Band minimum with anisotropic spin–orbit coupling, in a hexagonal lattice with plane group p3

A spin-½ particle in the infinite plane has H = p² + 0.3 p₁σy − 0.15 p₂σx + V, where p₁ and p₂ are the components of −i∇ along ∇x and across it (on the side of ∇y), and

V = −0.8 C₁ − 0.4 C₂
C₁ = sin 2x − sin 2y − sin(2x − 2y)
C₂ = cos(3x − y) + cos(2x − 3y) + cos(x + 2y)

The coordinates are the phases bᵢ·r of the cell's reciprocal basis, so ∇² = ∂x² + ∂x∂y + ∂y², with energies in units of ħ²b₁²/2m. Reciprocal vectors G = (h, j) have integer entries, and |G|² = h² + hj + j². Bound its least energy E₁ over all Bloch vectors. Γ is the point k = 0.

Bounds are rounded outwards (lower ones down, upper ones up), and squared distances are rounded up. Percentages come from the printed numbers.

Term by term V ≥ −(0.8×3 + 0.4×3) = −3.6, and subdividing the cell proves V ≥ v = −2.68. First bound E₀, the least energy of p² + V, whose eigenfunction is positive and so fully symmetric.

function | t = p² | mean square
f₁ = 1 | 0 | 1
f₂ = sin x − sin y − sin(x − y) | 1 | 3/2
f₃ = sin(2x − y) − sin(x − 2y) − sin(x + y) | 3 | 3/2
f₄ = cos 2x + cos 2y + cos(2x − 2y) | 4 | 3/2
f₅ = sin 2x − sin 2y − sin(2x − 2y) | 4 | 3/2
f₆ = cos(3x − y) + cos(2x − 3y) + cos(x + 2y) | 7 | 3/2
f₇ = sin 3x − sin 3y − sin(3x − 3y) | 9 | 3/2
f₈ = cos(4x − 2y) + cos(2x − 4y) + cos(2x + 2y) | 12 | 3/2
f₉ = sin(4x − 3y) − sin(3x + y) − sin(x − 4y) | 13 | 3/2
f₁₀ = cos 4x + cos 4y + cos(4x − 4y) | 16 | 3/2
f₁₁ = sin(5x − 3y) − sin(3x + 2y) − sin(2x − 5y) | 19 | 3/2
f₁₂ = sin(5x − y) − sin(4x − 5y) − sin(x + 4y) | 21 | 3/2

C₁f₁ = f₅
C₂f₁ = f₆
Vf₁ = −0.8 f₅ − 0.4 f₆
C₁f₅ = (3/2) f₁ − f₄ + f₈ − (1/2) f₁₀
C₂f₅ = (1/2) f₂ − (1/2) f₃ − (1/2) f₇ + (1/2) f₉ − (1/2) f₁₁ + (1/2) f₁₂
Vf₅ = −1.2 f₁ − 0.2 f₂ + 0.2 f₃ + 0.8 f₄ + 0.2 f₇ − 0.8 f₈ − 0.2 f₉ + 0.4 f₁₀ + 0.2 f₁₁ − 0.2 f₁₂

Orthogonal to f₁ and f₅, p² + V ≥ t + v ≥ 1 − 2.68 = −1.68. So E = −1.689 is a lower bound if the Schur complement of p² + V − E on f₁ and f₅ is nonnegative. Each other function lowers that by at most the product of its couplings over t + v − E, which leaves [[a, b], [b, c]], with
a = 1.689 − 0.24/6.009 ≥ 1.649
c = 8.5335 − 0.06/0.009 − 0.06/2.009 − 0.96/3.009 − 0.06/8.009 − 0.96/11.009 − 0.06/12.009 − 0.24/15.009 − 0.06/18.009 − 0.06/20.009 ≥ 1.3959
b = −1.2
As a > 0 and ac ≥ b², E₀ ≥ −1.689. From above, f₁ + u f₅ has energy (−2.4 u + 6 u²)/(1 + 1.5 u²), and u = 0.19 gives E₀ ≤ −0.227. More functions give −0.28279 ≤ E₀ ≤ −0.28278.

Without V the least energy is min [p² − 0.3 |p|] = −0.0225, so E₁ ≥ −2.7025. Multiplying the minimizing spinor plane wave by that eigenfunction gives E₁ ≤ E₀ − 0.0225 ≤ −0.3052. Completing squares, H = (p₁ + 0.15σy)² + (p₂ − 0.075σx)² − 0.028125 + V. A gauge field, even a matrix one, can't bring the kinetic energy below that of the spinor's modulus, so this diamagnetic inequality gives E₁ ≥ E₀ − 0.028125 ≥ −0.3110. Or give a share s of p² to the spin terms and the rest to V, and add the two parts' least energies. These rows include the best of s = 0.1, 0.2, …, 0.9:

s | spin part ≥ | lattice part ≥ | E₁ ≥
0.2 | −0.1125 | −0.3586 | −0.4711
0.4 | −0.0563 | −0.4889 | −0.5452

The equal energies at ±k (time reversal) leave 1/2 of the zone, a quadrilateral with corners (2/3, −1/3), (1/3, 1/3), (1/3, −2/3) and (−1/3, 2/3). Keep 374 spinor waves, and use H ≥ p² − 0.3 |p| − 2.68 on the rest, with |p| ≥ |G| − max |k|, in a Schur complement at energy 0.4, to get a lower matrix. Cut the domain into cells, and let μ be the lower matrix's least eigenvalue at k, which is at most the lowest band there. For any point c, μ − |k − c|² is concave in k, so its least value at the corners bounds the whole cell. With rounded entries, eight triangles give E₁ ≥ −0.3178:

corners | μ there | c | squared distance to c | least difference
(1/6, 1/6), (−1/6, 1/3), (−1/3, 2/3) | −0.2827, −0.2538, −0.1544 | (0.04, 0.29) | 0.0157, 0.0357, 0.1407 | −0.2984
(1/6, 1/6), (0, 0), (−1/6, 1/3) | −0.2827, −0.2871, −0.2538 | (0.06, 0.1) | 0.0230, 0.0196, 0.0530 | −0.3068
(1/6, 1/6), (1/3, 1/3), (−1/3, 2/3) | −0.2827, −0.1544, −0.1544 | (0.04, 0.29) | 0.0157, 0.1007, 0.1407 | −0.2984
(1/3, −1/6), (0, 0), (1/6, 1/6) | −0.2827, −0.2871, −0.2827 | (0.16, 0) | 0.0290, 0.0256, 0.0290 | −0.3127
(1/2, −1/2), (1/3, −2/3), (0, 0) | −0.1654, −0.1544, −0.2871 | (0.1, −0.2) | 0.1300, 0.1634, 0.0300 | −0.3178
(2/3, −1/3), (1/3, −1/6), (1/6, 1/6) | −0.1544, −0.2827, −0.2827 | (0.25, 0) | 0.1459, 0.0209, 0.0209 | −0.3036
(2/3, −1/3), (1/3, 1/3), (1/6, 1/6) | −0.1544, −0.1544, −0.2827 | (0.29, 0.04) | 0.1407, 0.1007, 0.0157 | −0.2984
(2/3, −1/3), (1/2, −1/2), (0, 0) | −0.1544, −0.1654, −0.2871 | (0.2, −0.1) | 0.1634, 0.1300, 0.0300 | −0.3178

Ritz's value at about (0.150, 0), found by the bisection below, gives E₁ ≤ −0.306124. The slack is the distance to the best upper bound, as a share of E₀ − E₁ ≈ 0.0233. Now bisect the worst cell repeatedly, each half keeping its parent's bound if that is better. Here the corner values and distances aren't rounded.

method | E₁ ≥ | slack | time
diamagnetic | −0.3110 | 21% | –
sharing, s = 0.2 | −0.4711 | 708% | –
two triangles | −0.4877 | 779% | 0.4 s
eight triangles | −0.3173 | 48% | 2.0 s
30 triangles | −0.306188 | 0.27% | 8.5 s
120 triangles | −0.306125 | 0.0043% | 40 s

So −0.306125 ≤ E₁ ≤ −0.306124. At Γ the band is at least −0.2871, so the minimum isn't there. The spin terms gain between 1.03 and 1.04 times what they do without V. At other couplings:

spin–orbit terms times | E₀ − E₁ | without V | a near-best k
0.5 | [0.0058, 0.0059] | 0.0056 | (0.08, 0)
1 | [0.0233, 0.0234] | 0.0225 | (0.15, 0)
1.5 | [0.0525, 0.0526] | 0.0506 | (0.22, 0.001)